Raising a lower bound with batches of operators: 6 electrons in 6 orbitals of aniline with its H8–N–C2–C3 dihedral at 90°

Aniline (C₆H₇N, SMILES Nc1ccccc1, with its heavy atoms numbered from the left), turned about its N–C2 bond so that the dihedral H8–N–C2–C3 is 90° (from 22°). Bond lengths in Å: N–C2, C3–C4, C5–C6, C6–C7 1.38; C2–C3 1.39; C2–C7 1.40. We keep 6 electrons in 6 delocalized RHF/6-31G orbitals, named by their main parts, and freeze the other 44. Filled in the mean field: 1 = σ(N–C2), 2 = π(C2–C3–C4) + π(C2–C7–C6), 3 = π(C2–C3–C4) − π(C2–C7–C6). Empty: 4 = π*(C5–C6–C7) − π*(C3–C2–C7), 5 = π*(C5–C6–C7) + π*(C3–C2–C7), 6 = σ*(N–C2).

Let a_p and b_p remove an up and a down electron from orbital p, and E_pq = a_p†a_q + b_p†b_q. Then H = Σ h_pq E_pq + ½ Σ (pq|rs) (E_pq E_rs − δ_qr E_ps) is defined by these rounded integrals, with h_pq = h_qp and (pq|rs) = (qp|rs) = (rs|pq). Any others are set to zero. That can drop small repulsion integrals, apart from their mean field, which we add to h. With that and the rounding, this H is only a model of the active space. Energies are in millihartree.
h11 = −2771, h22 = −2026, h33 = −1598, h44 = −1412, h55 = −1466, h66 = −1655, h12 = −3, h15 = −2, h16 = 130, h23 = 5, h24 = −192, h25 = 142, h26 = −5, h34 = 94, h35 = 75, h45 = 275, h56 = −5
(11|11) = 770, (11|22) = 345, (11|33) = 211, (11|44) = 272, (11|55) = 321, (11|66) = 704, (22|22) = 382, (22|33) = 294, (22|44) = 308, (22|55) = 355, (22|66) = 364, (33|33) = 321, (33|44) = 296, (33|55) = 313, (33|66) = 222, (44|44) = 348, (44|55) = 320, (44|66) = 288, (55|55) = 429, (55|66) = 340, (66|66) = 700
(12|12) = 12, (14|14) = 8, (15|15) = 11, (16|16) = 171, (23|23) = 69, (24|24) = 54, (25|25) = 63, (26|26) = 13, (34|34) = 56, (35|35) = 54, (45|45) = 84, (46|46) = 12, (56|56) = 15
(11|12) = 3, (11|15) = 2, (11|16) = 44, (11|23) = −3, (11|24) = 82, (11|25) = −74, (11|26) = 3, (11|34) = −27, (11|35) = −21, (11|45) = −103, (11|56) = 6, (22|16) = −64, (22|23) = 2, (22|24) = 35, (22|25) = −19, (22|34) = −34, (22|35) = −26, (22|45) = −64, (33|16) = −28, (33|23) = −2, (33|24) = −20, (33|25) = 23, (33|34) = 2, (33|35) = −2, (33|45) = 14, (33|56) = −2, (44|16) = −46, (44|23) = 5, (44|25) = −23, (44|34) = 8, (44|35) = 26, (44|45) = 6, (55|15) = −2, (55|16) = −58, (55|23) = −64, (55|24) = 40, (55|25) = 11, (55|34) = 24, (55|35) = −44, (55|45) = −4, (66|12) = 2, (66|15) = 2, (66|16) = 16, (66|23) = −3, (66|24) = 88, (66|25) = −79, (66|26) = 3, (66|34) = −28, (66|35) = −22, (66|45) = −109, (66|56) = 5
(12|14) = 9, (12|15) = −10, (12|26) = −11, (12|46) = −11, (12|56) = 12, (14|15) = −9, (14|26) = −9, (14|46) = −9, (14|56) = 10, (15|16) = 3, (15|26) = 11, (15|46) = 10, (15|56) = −12, (16|24) = −25, (16|25) = 25, (16|34) = 5, (16|35) = 3, (16|45) = 26, (23|24) = −26, (23|25) = −20, (23|34) = −42, (23|35) = 32, (23|45) = −31, (24|25) = −29, (24|34) = 5, (24|35) = −24, (24|45) = −31, (25|35) = −29, (25|45) = 30, (25|56) = −2, (26|46) = 11, (26|56) = −13, (34|35) = 10, (34|45) = 52, (35|45) = 18, (45|56) = −2, (46|56) = −13

E₀ is the lowest energy of this finite-basis H for 6 electrons with total spin 0. ⟨H⟩ is linear in the moments γ_pq = ⟨E_pq⟩ and Γ(pq|rs) = ⟨E_pq E_rs⟩ − δ_qr γ_ps, the spin-free one- and two-electron reduced density matrices (RDMs). As H is real, we can take the state to be real, with γ_pq = γ_qp and Γ(pq|rs) = Γ(rs|pq) = Γ(qp|sr). Minimizing ⟨H⟩ over all values of the moments that meet a chosen set of necessary conditions is a semidefinite program, and gives a lower bound (the variational 2-RDM method, or bootstrap).

Our operators are the excitations E_pq, the triplet excitations M_pq = √6 b_p†a_q, the singlet pairs S_pq = b_q a_p + b_p a_q, the triplet pairs T_pq = √6 a_q a_p, the hole pairs S† and T†, and c_p = √2 a_p and c†. The square roots only clear fractions. Averaging a state over all directions of its spin leaves γ and Γ unchanged, so we always do so, for trial states too. Then γ and Γ determine the averages of our operators' products.

The N-representability conditions that we impose are:
- Sum rules, two for the number of electrons and one for the total spin: Σ γ_pp = 6, Σ_r Γ(pq|rr) = 5γ_pq and Σ_r Γ(pr|rq) = −γ_pq.
- Box bounds: 0 ≤ γ_pp ≤ 2, 0 ≤ Γ(pp|qq) ≤ 4, and any other γ is within ±1 and Γ within ±2.
- ⟨A†A⟩ ≥ 0 for each single operator A above.
- The square O†O has ⟨O†O⟩ ≥ 0 for every real combination O of the operators in a chosen basis, so that their moment matrix ⟨A†B⟩ is positive semidefinite. It has a block for each type of operator, and the constant 1 counts as type E. Complete blocks give the P (S, T), Q (S†, T†) and G (E, M) conditions.

This H is small enough to diagonalize, so we do that first. To make a trial state, we take the main kets of the exact lowest state, and optimize and round their amplitudes. This trial state, which we don't normalize, gives an upper bound. In its kets, pq creates the singlet pair a_p†b_q† + a_q†b_p†, and pp creates a_p†b_p†.
ψ = 500|11 22 33⟩ − 37|22 33 66⟩ − 35|11 22 44⟩ − 29|11 33 55⟩ − 27|11 33 44⟩ − 24|11 22 55⟩ + 19|11 33 45⟩ − 18|11 23 55⟩ + 15|11 24 35⟩ − 11|11 22 45⟩ + 8|11 22 34⟩ + 8|11 23 44⟩ + 6|11 44 55⟩ − 4|12 33 46⟩ + 4|12 33 56⟩ + 3|16 24 33⟩ + 3|22 44 66⟩ − 2|11 34 55⟩ − 2|16 25 33⟩ + 2|22 33 45⟩ + 2|33 44 66⟩ − 2|33 45 66⟩ + 2|33 55 66⟩ − |24 35 66⟩
Its energy is U ≈ −8114.566, and its correlation energy, counted from its first ket, is 36. The orbitals hold 1.99, 1.97, 1.98, 0.02, 0.02 and 0.01 electrons, each rounded separately. By the gap we mean U minus the lower bound, and by a gain or loss a rise or fall of the lower bound. We also solve with complete blocks beforehand, and use that bound and E₀ to judge our progress and decide when to stop.

We start from the 111 operators that come nearest to annihilating ψ, and add 7 by a quick search that, after each solve, takes the candidate with the highest estimated gain per operator. That gives this basis:
Block E: all but the constant, E11, E22, E33, E41, E42, E43, E51, E52, E62 and E63
Block M: all but M41, M43, M51, M53, M61, M62 and M63
Block S: all but S12, S13 and S23
Block S†: all but S44†, S45†, S46†, S55†, S56† and S66†
Block T: all but T12, T13 and T23
Block T†: all but T45†, T46† and T56†
Block c: c4, c5, c6
Block c†: c1†, c2†, c3†
The bound is then −8163.5.

For a large molecule, one solve for each operator is too slow, so here we add batches of up to 7. A candidate is an operator or small group that would give its block a negative eigenvalue at the minimizer, and its square is that of the lowest eigenvector. In each round we shortlist up to 80 candidates, by cheap estimates that use ψ. Choices are made before rounding, and ties or very near ties are broken arbitrarily. Gains, losses and computed bounds follow from the rounded gaps, so a very small gain or loss shows as zero. Moments, matrix entries, weights and other diagnostics are each rounded from unrounded values, so they can disagree in the last digits, or show as zero when small. Numbers are computed in floating point unless they are called proved. Proved bounds are rounded outwards, and the windows between them come from the printed numbers, as do percentages. By the minimizer we mean the optimal moments, taken near their analytic centre if they aren't unique.

If a square averages to −v at the minimizer, forcing it up to zero should raise the bound by about kv²/2, where k is its stiffness. A new operator often gains more than that, since it allows other squares too. One extra solve gives the stiffness of every square: 1/k = gᵀ(∇²Φ)⁻¹g, where g is the gradient of that average with respect to the independent moments, and Φ = −μ Σ log det is the interior-point solver's barrier, summed over the blocks and scalar inequalities, at the central path's point with μ = gap/200.

Candidates can overlap, if they push the minimizer the same way. With C_ij = g_iᵀ(∇²Φ)⁻¹g_j, the overlap of two is C_ij/√(C_ii C_jj), and a batch's joint estimate is the maximum of w·v − wᵀCw/2 over weights w ≥ 0. We fill batches in several ways: by violation per operator, by estimate per operator, by whatever adds most to the joint estimate per operator, and by estimate within each of the two most promising blocks, if that gives a full batch that is new. To offset the factors √6, we divide the violations in blocks M, T and T† by 3 before comparing them. We then solve again for each batch and keep the best. The gains of single candidates and pairs are shown only for comparison, and the pairs are mostly those with the lowest and highest overlaps.

The dual solution is a certificate: it writes ⟨H⟩ as the bound plus nonnegative terms, such as weighted squares. A term's slack is its value in ψ, so the slacks add up to the gap and show where the bound, or ψ, falls short. In a tight certificate, an operator's square can therefore have a large weight only if the operator nearly annihilates ψ. A certificate's split into squares isn't unique, so squares that we quote in different places can come from different splits.

Round 1. The gap is 48.9.
The off-diagonal moments that lower the minimizer's energy most, relative to ψ, are Γ(16|16) = −0.29 (−0.15 in ψ; coefficient 171 in ⟨H⟩, counting every term with this moment), Γ(25|35) = 0.25 (0.07 in ψ; coefficient −58 in ⟨H⟩), Γ(11|24) = −0.07 (0.00 in ψ; coefficient 164 in ⟨H⟩) and Γ(24|35) = 0.34 (0.12 in ψ; coefficient −48 in ⟨H⟩).
The candidates in any of the batches:
add | lowest eigenvector of the enlarged matrix | eigenvalue −v | eigenvector's square in ψ | k | kv²/2 | gain
E11, E33 | 0.5 E11 − 0.5 E33 − 0.3 E25 + 0.3 E24 + … | −0.11 | 0.018 | 960 | 5.8 | 13.8
E22 | 0.7 E16 − 0.5 E24 + 0.3 E35 − 0.04 E22 + … | −0.0051 | 0.045 | 3600 | <0.1 | 0.4
E42 | 0.6 E35 + 0.5 E16 − 0.5 E24 − 0.2 E42 + … | −0.090 | 0.057 | 1100 | 4.5 | 6.9
E43 | 0.5 E16 + 0.5 E34 + 0.4 E25 + 0.1 E43 + … | −0.022 | 0.038 | 890 | 0.2 | 0.7
E52 | 0.6 E16 + 0.5 E25 − 0.5 E35 + 0.2 E52 + … | −0.067 | 0.052 | 1600 | 3.6 | 6.2
E62 | 0.7 E14 − 0.5 E12 − 0.4 E15 − 0.08 E62 + … | −0.0087 | 0.014 | 1700 | 0.1 | 0.4
M53 | 0.8 M25 − 0.4 M35 + 0.2 M24 + 0.1 M53 + … | −0.11 | 0.087 | 61 | 0.4 | 3.1
M61 | 0.7 M16 − 0.5 M24 + 0.4 M25 − 0.2 M61 + … | −0.18 | 0.14 | 350 | 5.7 | 4.5
S12 | 0.7 S46 − 0.6 S56 − 0.2 S12 + 0.2 S26 + … | −0.11 | 0.078 | 740 | 4.5 | 7.1
S23 | 0.8 S55 + 0.4 S45 − 0.3 S23 + 0.2 S34 + … | −0.13 | 0.077 | 350 | 3.0 | 4.3
S44† | 0.7 S33† + 0.6 S22† + 0.2 S23† + 0.2 S44† + … | −0.12 | 0.050 | 420 | 3.0 | 3.8
S55† | 0.6 S23† − 0.5 S22† − 0.4 S33† − 0.2 S55† + … | −0.090 | 0.047 | 480 | 1.9 | 3.4
S66† | S11† + 0.1 S66† + 0.08 S16† − 0.04 S33† + … | −0.085 | 0.021 | 2100 | 7.6 | 9.5
Some pairs of them:
one | other | overlap | gain from both
E11, E33 | S66† | 0.53 | 17.4
M53 | M61 | −0.24 | 8.4
M61 | S12 | 0.62 | 7.2
S23 | S44† | 0.07 | 8.2
The batches:
filled by | candidates | sum of estimates | joint estimate | gain
most violated | S23; S44†; S12; S55†; E42; S66†; E52 | 28.1 | 24 | 34.5
highest estimates | S66†; M61; E42; S12; E52; S44†; S23 | 31.9 | 29 | 33.9
best joint estimate | S66†; E52; E42; M61; S23; M53; S44† | 27.8 | 31 | 34.2
block E only | E42; E52; E11, E33; E43; E62; E22 | 14.2 | 15 | 35.8
We keep E11, E22, E33, E42, E43, E52 and E62. The sum E11 + E66 counts the electrons in σ(N–C2) and σ*(N–C2) together, and that number fluctuates much less than its parts: its variance is 0.00012 in ψ, against 0.023 for E11 alone. The new certificate has E11 in the square of E11 + 0.7 E66 − 0.59 E33 − 0.47 E44 + …, with weight 162.

Round 2. The gap is 13.05.
Off the diagonal, the energy is lowered most by Γ(25|35) = 0.16 (0.07 in ψ; coefficient −58 in ⟨H⟩), Γ(16|16) = −0.173 (−0.146 in ψ; coefficient 171 in ⟨H⟩), Γ(34|34) = −0.21 (−0.14 in ψ; coefficient 56 in ⟨H⟩) and γ34 = 0.010 (0.029 in ψ; coefficient 188 in ⟨H⟩).
The candidates in any of the batches:
add | eigenvector | −v | in ψ | k | kv²/2 | gain
E41 | 0.7 E26 + 0.6 E15 − 0.2 E14 − 0.05 E41 + … | −0.0048 | 0.0088 | 310 | <0.01 | 0.17
M41 | 0.7 M36 − 0.6 M15 + 0.4 M12 − 0.019 M41 + … | −0.00077 | 0.010 | 49 | <0.01 | 0.00
M43 | 0.7 M34 − 0.5 M25 + 0.4 M35 − 0.1 M43 + … | −0.067 | 0.034 | 490 | 1.1 | 1.61
M51 | 0.6 M15 − 0.4 M36 − 0.4 M12 − 0.03 M51 + … | −0.0013 | 0.016 | 53 | <0.01 | 0.01
M53 | 0.8 M25 − 0.5 M35 − 0.3 M34 + 0.09 M53 + … | −0.042 | 0.028 | 550 | 0.49 | 0.97
M61 | 0.8 M16 + 0.4 M25 − 0.3 M24 − 0.1 M61 + … | −0.064 | 0.024 | 140 | 0.29 | 3.24
M62 | 0.7 M15 − 0.4 M36 − 0.4 M14 − 0.04 M62 + … | −0.0077 | 0.010 | 520 | 0.02 | 0.05
M63 | 0.6 M12 − 0.5 M15 + 0.4 M36 + 0.006 M63 + … | −0.00022 | 0.015 | 410 | <0.01 | 0.00
S12 | 0.8 S56 − 0.6 S46 + 0.1 S12 − 0.08 S26 + … | −0.022 | 0.012 | 5700 | 1.4 | 1.37
S23 | 0.8 S55 + 0.5 S45 − 0.2 S23 + 0.2 S66 + … | −0.050 | 0.022 | 660 | 0.83 | 1.54
S44† | 0.7 S33† + 0.6 S22† + 0.2 S23† + 0.1 S44† + … | −0.036 | 0.019 | 480 | 0.31 | 0.56
S44†, S55† | 0.7 S33† + 0.6 S22† + 0.3 S11† − 0.2 S23† + … | −0.055 | 0.0057 | 390 | 0.59 | 1.10
S55† | 0.7 S23† − 0.5 S22† − 0.4 S11† − 0.1 S55† + … | −0.029 | 0.015 | 460 | 0.19 | 0.36
S66† | S11† − 0.2 S23† + 0.09 S66† + 0.08 S22† + … | −0.021 | 0.0017 | 1600 | 0.35 | 0.77
Some pairs of them:
one | other | overlap | gain from both
E41 | M41 | 0.95 | 0.17
M51 | M61 | −0.78 | 3.28
M53 | S12 | −0.02 | 2.44
M61 | M63 | 0.71 | 3.24
The batches:
filled by | candidates | sum of estimates | joint estimate | gain
most violated | S23; S44†; S55†; M43; S12; M61; S66† | 4.47 | 3.4 | 8.17
highest estimates | S12; M43; S23; M53; S66†; S44†; M61 | 4.77 | 3.5 | 7.91
best joint estimate | S12; M43; S23; S44†, S55†; E41; M61 | 4.21 | 3.8 | 7.87
block M only | M43; M53; M61; M62; M51; M41; M63 | 1.90 | 3.7 | 6.82
We keep M43, M61, S12, S23, S44†, S55† and S66†. To see why M16 and M61 go together, note that M16|22 33 66⟩ = −M61|11 22 33⟩. These kets have amplitudes −37 and 500 in ψ, so they cancel in M16 − 0.074 M61. Its square averages to 0.0010 in ψ, against 0.033 for M16 alone. The new certificate has M61 in the square of M16 + 0.12 M66 + 0.11 M22 − 0.08 M61 + …, with weight 138, and its cross terms with M61 supply 64 of the coefficient 171 of Γ(16|16) in ⟨H⟩.

Round 3. The gap is 4.88.
Slack in each block or other part of the certificate, leaving out any that rounds to zero: E 1.62, M 1.46, S 1.09, S† 0.42, T 0.24, T† 0.05.
The candidates in any of the batches:
add | eigenvector | −v | in ψ | k | kv²/2 | gain
E41 | 0.9 E15 + 0.2 E25 − 0.2 E24 − 0.04 E41 + … | −0.0024 | 0.0030 | 12000 | 0.03 | 0.05
E51 | 0.7 E36 − 0.6 E14 + 0.3 E26 + 0.05 E51 + … | −0.0052 | 0.0054 | 2400 | 0.03 | 0.08
E63 | 0.9 E15 − 0.4 E36 + 0.2 E14 + 0.04 E63 + … | −0.0029 | 0.0037 | 2600 | 0.01 | 0.02
M51 | 0.7 M26 − 0.5 M14 + 0.3 M36 − 0.04 M51 + … | −0.0042 | 0.0065 | 1500 | 0.01 | 0.03
M53 | 0.5 M25 − 0.5 M34 − 0.4 M35 + 0.07 M53 + … | −0.023 | 0.0059 | 710 | 0.19 | 0.54
S13 | S56 − 0.1 S36 − 0.1 S45 + 0.04 S13 + … | −0.0022 | 0.0046 | 2600 | 0.01 | 0.02
S45† | 0.7 S11† + 0.5 S22† + 0.3 S23† − 0.1 S45† + … | −0.022 | 0.0060 | 2400 | 0.58 | 0.68
S56† | 0.7 S12† + 0.5 S11† + 0.4 S13† + 0.05 S56† + … | −0.0025 | 0.0041 | 3900 | 0.01 | 0.03
T12 | 0.9 T16 + 0.2 T34 + 0.2 T35 + 0.002 T12 + … | −0.000028 | 0.0014 | 86000 | <0.01 | 0.01
T23 | 0.6 T35 − 0.5 T25 + 0.5 T34 + 0.006 T23 + … | −0.00016 | 0.0036 | 58000 | <0.01 | 0.01
T46† | 0.9 T16† + 0.3 T25† − 0.3 T24† − 0.2 T34† + … | −0.0000040 | 0.0017 | 86000 | <0.01 | 0.00
Some pairs of them:
one | other | overlap | gain from both
E63 | S13 | 0.83 | 0.02
M51 | T46† | −0.07 | 0.03
M53 | S13 | 0.81 | 0.54
The batches:
filled by | candidates | sum of estimates | joint estimate | gain
most violated | S45†; M53; E51; E63; S56†; E41; S13 | 0.86 | 0.78 | 1.41
highest estimates | S45†; M53; E41; E51; M51; S56†; E63 | 0.86 | 0.78 | 1.41
best joint estimate | S45†; M53; T23; T46†; T12; E41; E51 | 0.83 | 0.79 | 1.41
We keep E41, E51, E63, M51, M53, S45† and S56†.

With 21 operators added, the bound is −8118.04 and the gap is 3.47. We stop here, because little is left to gain in this way.

To judge what completing one block would gain, we can add up kv²/2 over the negative eigenvectors that it would have at the last minimizer:
block | lowest eigenvalue | Σ kv²/2 | gain
E | 0 | 0 | 0.00
M | −0.0021 | <0.01 | 0.01
S | −0.0000082 | <0.01 | 0.00
S† | −0.0016 | 0.01 | 0.01
T | −0.000053 | <0.01 | 0.01
T† | −0.000011 | <0.01 | 0.00
Completing every block, which gives all of P, Q and G, would leave a gap of 3.45. Adding the T1 and T2 conditions as well, ⟨O†O + OO†⟩ ≥ 0 for every cubic O, would leave 0.554.

The sum-of-squares certificate for the conditions that we chose, rounded to rational numbers and verified in exact arithmetic, proves E₀ ≥ −8118.04. These are some of its main squares:
weight | operator | slack
570 | E16 + 0.08 E11 + 0.08 E66 + 0.08 E61 + … | 0.19
133 | M16 + 0.13 M55 + 0.12 M44 + 0.12 M22 + … | 0.19
83 | E66 + 0.99 E11 − 0.71 E33 − 0.55 E44 + … | 0.17
42 | S33† + 0.75 S22† + 0.5 S25† − 0.39 S24† + … | 0.08
42 | S55 + 0.78 S44 + 0.35 S66 − 0.3 S16 + … | 0.07
18 | M25 − 0.79 M34 − 0.67 M35 − 0.55 M24 + … | 0.07
The sum E11 + E66 counts the electrons in σ(N–C2) and σ*(N–C2) together, and that number fluctuates much less than its parts: its variance is 0.00012 in ψ, against 0.023 for E66 alone.
Since M16 takes an electron from the nearly empty σ*(N–C2), it nearly annihilates ψ, and its square averages to only 0.033 there.
Note that E33|11 22 33⟩ = E11|11 22 33⟩. So this ket of ψ is annihilated by E33 − E11. Its square averages to 0.062 in ψ, against 3.9 for E33 alone.

With the trial state, we have proved −8118.04 ≤ E₀ ≤ −8114.56, a window of 3.48, or 10% of ψ's correlation energy. Our earlier diagonalization gave E₀ ≈ −8115.10, so the lower bound is off by 2.94 and the upper by 0.54.